Bounds on the magnetization curve of the mixed-spin (1, 1/2) Heisenberg antiferromagnet on a 1/4-depleted simple cubic lattice, J = (1, 1, 1/2, 1/3)

Spins 1 (A sites) and 1/2 (B sites) sit on an infinite simple cubic lattice with 1/4 of its sites removed. Its 3D cell has six sites (A1, A2, B1 to B4), and B1(−1,0,0) is B1 shifted by (−1,0,0) cells. Each cell's 13 bonds form four symmetry classes:
class 1, J₁ = 1: A1–B1, A1–B1(−1,0,0), A1–B3, A1–B3(−1,0,0), A2–B2, A2–B2(−1,0,0), A2–B4, A2–B4(−1,0,0) (making one-dimensional strands)
class 2, J₂ = 1: B1–B4(0,1,0), B2–B3(0,0,1) (making dimers)
class 3, J₃ = 1/2: B1–B2, B3–B4 (making dimers)
class 4, J₄ = 1/3: A1–A2 (making dimers)
H = Σ J Sᵢ·Sⱼ − h Σ Sᶻᵢ counts each bond once, with ħ = 1. Bound the ground-state energy per site e at every h ≥ 0, and the field h* at which all spins become polarized.

Decimal bounds and ranges are rounded outwards (lower ends down, upper ends up). Gaps and the trial energy's size come from the rounded bounds.

Let c₁, c₂, c₃, c₄ be the mean of ⟨S·S⟩ over each class, and m that of ⟨Sᶻ⟩, which by site letter is m = (1/3)m(A) + (2/3)m(B). Then e = (4/3)c₁ + (1/3)c₂ + (1/6)c₃ + (1/18)c₄ − hm. A piece with total spin T has Tᶻ ≤ T, so any rising line under its levels, plotted against T, is an operator inequality in Tᶻ. Averaged over the piece's symmetry copies, it holds for these means in any state. S₁, S₂, … are a piece's spins as listed, and a sum of spins shares its letter with its quantum number.

The bond B1–A1 has levels −1, 1/2 at T = 1/2, 3/2, so c₁ ≥ max[−1, (3/2)m(A) + (3/2)m(B) − 7/4].
The bond B1–B4(0,1,0) has levels −3/4, 1/4 at T = 0, 1, so c₂ ≥ max[−3/4, 2m(B) − 3/4].
The bond B1–B2 likewise gives c₃ ≥ max[−3/4, 2m(B) − 3/4].
The bond A1–A2 has levels −2, −1, 1 at T = 0, 1, 2, so c₄ ≥ max[−2, 2m(A) − 2, 4m(A) − 3].
(a) On the square {B1, B3, A1, A1(1,0,0)} (opposite corners first), K = S₁+S₂, L = S₃+S₄ and T = K+L give K·L = (1/2)T(T+1) − (1/2)L(L+1) − (1/2)K(K+1). Its lowest level for each T is −2, −3, −1, 2 at T = 0, 1, 2, 3, and Tᶻ averages to 2m(A) + 2m(B). So
  4c₁ ≥ max[−3, 4m(A) + 4m(B) − 5, 6m(A) + 6m(B) − 7].
(b) On the five-arm star {A1, B1, B3, B1(−1,0,0), B3(−1,0,0), A2}, K = S₂+…+S₆ and T = S₁+K give S₁·K = (1/2)T(T+1) − (1/2)K(K+1) − 1. Its lowest level for each T is −2, −3, −4, −1, 3 at T = 0, 1, 2, 3, 4, and Tᶻ averages to 2m(A) + 4m(B). So
  4c₁ + c₄ ≥ max[−4, 6m(A) + 12m(B) − 10, 8m(A) + 16m(B) − 13].
(c) On the three-arm star {B1, B4(0,1,0), A1, A1(1,0,0)}, K = S₂+S₃+S₄ and T = S₁+K give S₁·K = (1/2)T(T+1) − (1/2)K(K+1) − 3/8. Its lowest level for each T is −3/4, −5/4, −7/4, 5/4 at T = 0, 1, 2, 3, and Tᶻ averages to 2m(A) + 2m(B). So
  2c₁ + c₂ ≥ max[−7/4, 6m(A) + 6m(B) − 31/4].

Minimizing e under these, with c₁ ≤ 1/2, c₂ ≤ 1/4, c₃ ≤ 1/4, c₄ ≤ 1, |m(A)| ≤ 1 and |m(B)| ≤ 1/2, gives a broken line:
h | optimal c₁, c₂, c₃, c₄ | optimal m(A), m(B) | e ≥
0 to 1 | −3/4, −1/4, −3/4, −1 | 1/2, 0 | −91/72 − (1/6)h
1 to 3 | −3/4, −1/4, −1/4, −1 | 1/4, 1/4 | −85/72 − (1/4)h
3 to 13/3 | −3/4, 1/4, 1/4, −1 | 0, 1/2 | −67/72 − (1/3)h
13/3 to 19/3 | −1/4, 1/4, 1/4, 0 | 1/2, 1/2 | −5/24 − (1/2)h
above 19/3 | 1/2, 1/4, 1/4, 1 | 1, 1/2 | 61/72 − (2/3)h
As e is concave in h, and its slope is at least −2/3, only the corners need proof, each by a positive combination of the inequalities:
  h = 0: e = (1/6)c₃ + (4/9)c₁ + (1/18)(4c₁ + c₄) + (1/3)(2c₁ + c₂) ≥ −1/8 − 1/3 − 2/9 − 7/12 = −91/72
  h = 1: e = (1/6)(c₃ − 2m(B)) + (1/9)c₁ + (1/3)(c₁ − m(A) − m(B)) + (1/18)(4c₁ + c₄) + (1/3)(2c₁ + c₂) ≥ −1/8 − 1/12 − 5/12 − 2/9 − 7/12 = −103/72
  h = 3: e = (1/3)(c₂ − 2m(B)) + (1/6)(c₃ − 2m(B)) + (1/9)c₁ + (c₁ − m(A) − m(B)) + (1/18)(4c₁ + c₄) ≥ −1/4 − 1/8 − 1/12 − 5/4 − 2/9 = −139/72
  h = 13/3: e = (1/9)(−m(B)) + (1/3)(c₂ − 2m(B)) + (1/6)(c₃ − 2m(B)) + (10/9)(c₁ − m(A) − m(B)) + (1/18)(4c₁ + c₄ − 6m(A) − 12m(B)) ≥ −1/18 − 1/4 − 1/8 − 25/18 − 5/9 = −19/8
  h = 19/3: e = (2/3)(−m(B)) + (5/9)(2c₁ − 3m(A) − 3m(B)) + (1/3)(c₂ − 2m(B)) + (1/6)(c₃ − 2m(B)) + (1/18)(4c₁ + c₄ − 8m(A) − 16m(B)) ≥ −1/3 − 35/18 − 1/4 − 1/8 − 13/18 = −27/8

Trial states give upper bounds. In the cone state the spins have azimuth 0° at A1, 180° at A2, 180° at B1, 0° at B2, 180° at B3, 0° at B4 in every cell, and one polar angle θ. So e ≤ −(61/72) sin²θ + (61/72) cos²θ − (2/3)h cos θ, which is least at cos θ = (12/61)h, up to 1.
State 1 has A1, B2 and B4 down and the rest up: c₁ = −1/2, c₂ = −1/4, c₃ = −1/4, c₄ = −1 and m = 0, so e ≤ −61/72.
State 2 has all spins up: c₁ = 1/2, c₂ = 1/4, c₃ = 1/4, c₄ = 1 and m = 2/3, so e ≤ 61/72 − (2/3)h.

The pieces are added one at a time below. Gaps are relative to 0.847, the size of the trial energy at h = 0. The last column is what the inequalities allow once e is at most the trial energy, before that is rounded.
h | e ≥ from bonds | with (a) | with (b) | with (c) | e ≤ | gap | m over its saturated value
0 | −1.820 | −1.487 | −1.431 | −1.264 | −0.847 (state 1) | 49% | ≤ 0.53
1 | −1.931 | −1.598 | −1.598 | −1.431 | −0.912 (cone) | 61% | ≤ 0.66
2 | −2.098 | −1.764 | −1.764 | −1.681 | −1.109 (cone) | 68% | ≤ 0.79
3 | −2.320 | −1.987 | −1.931 | −1.931 | −1.437 (cone) | 58% | 0.08 to 0.88
4 | −2.653 | −2.320 | −2.264 | −2.264 | −1.896 (cone) | 43% | 0.23 to 0.96
5 | −2.987 | −2.764 | −2.709 | −2.709 | −2.486 (cone) | 26% | 0.41 to 1.00
6 | −3.320 | −3.264 | −3.209 | −3.209 | −3.152 (state 2) | 6.7% | 0.70 to 1.00

Above h = 19/3 the lower bound equals the polarized state's energy, so h* ≤ 19/3. The cone is lower than that state up to h = 61/12. Small tilts εu, with u = 4, −4, −5, 5, −5, 5 on A1, A2, B1, B2, B3, B4, do better. As Σ(uᵢ − uⱼ)² is 648, 200, 200 and 64 by class, they change a cell's energy by ε²/2 times hΣSᵢuᵢ² − ΣJSᵢSⱼ(uᵢ − uⱼ)² = 82h − 1261/3, which is negative for h < 1261/246. So 5.126 ≤ h* ≤ 6.334.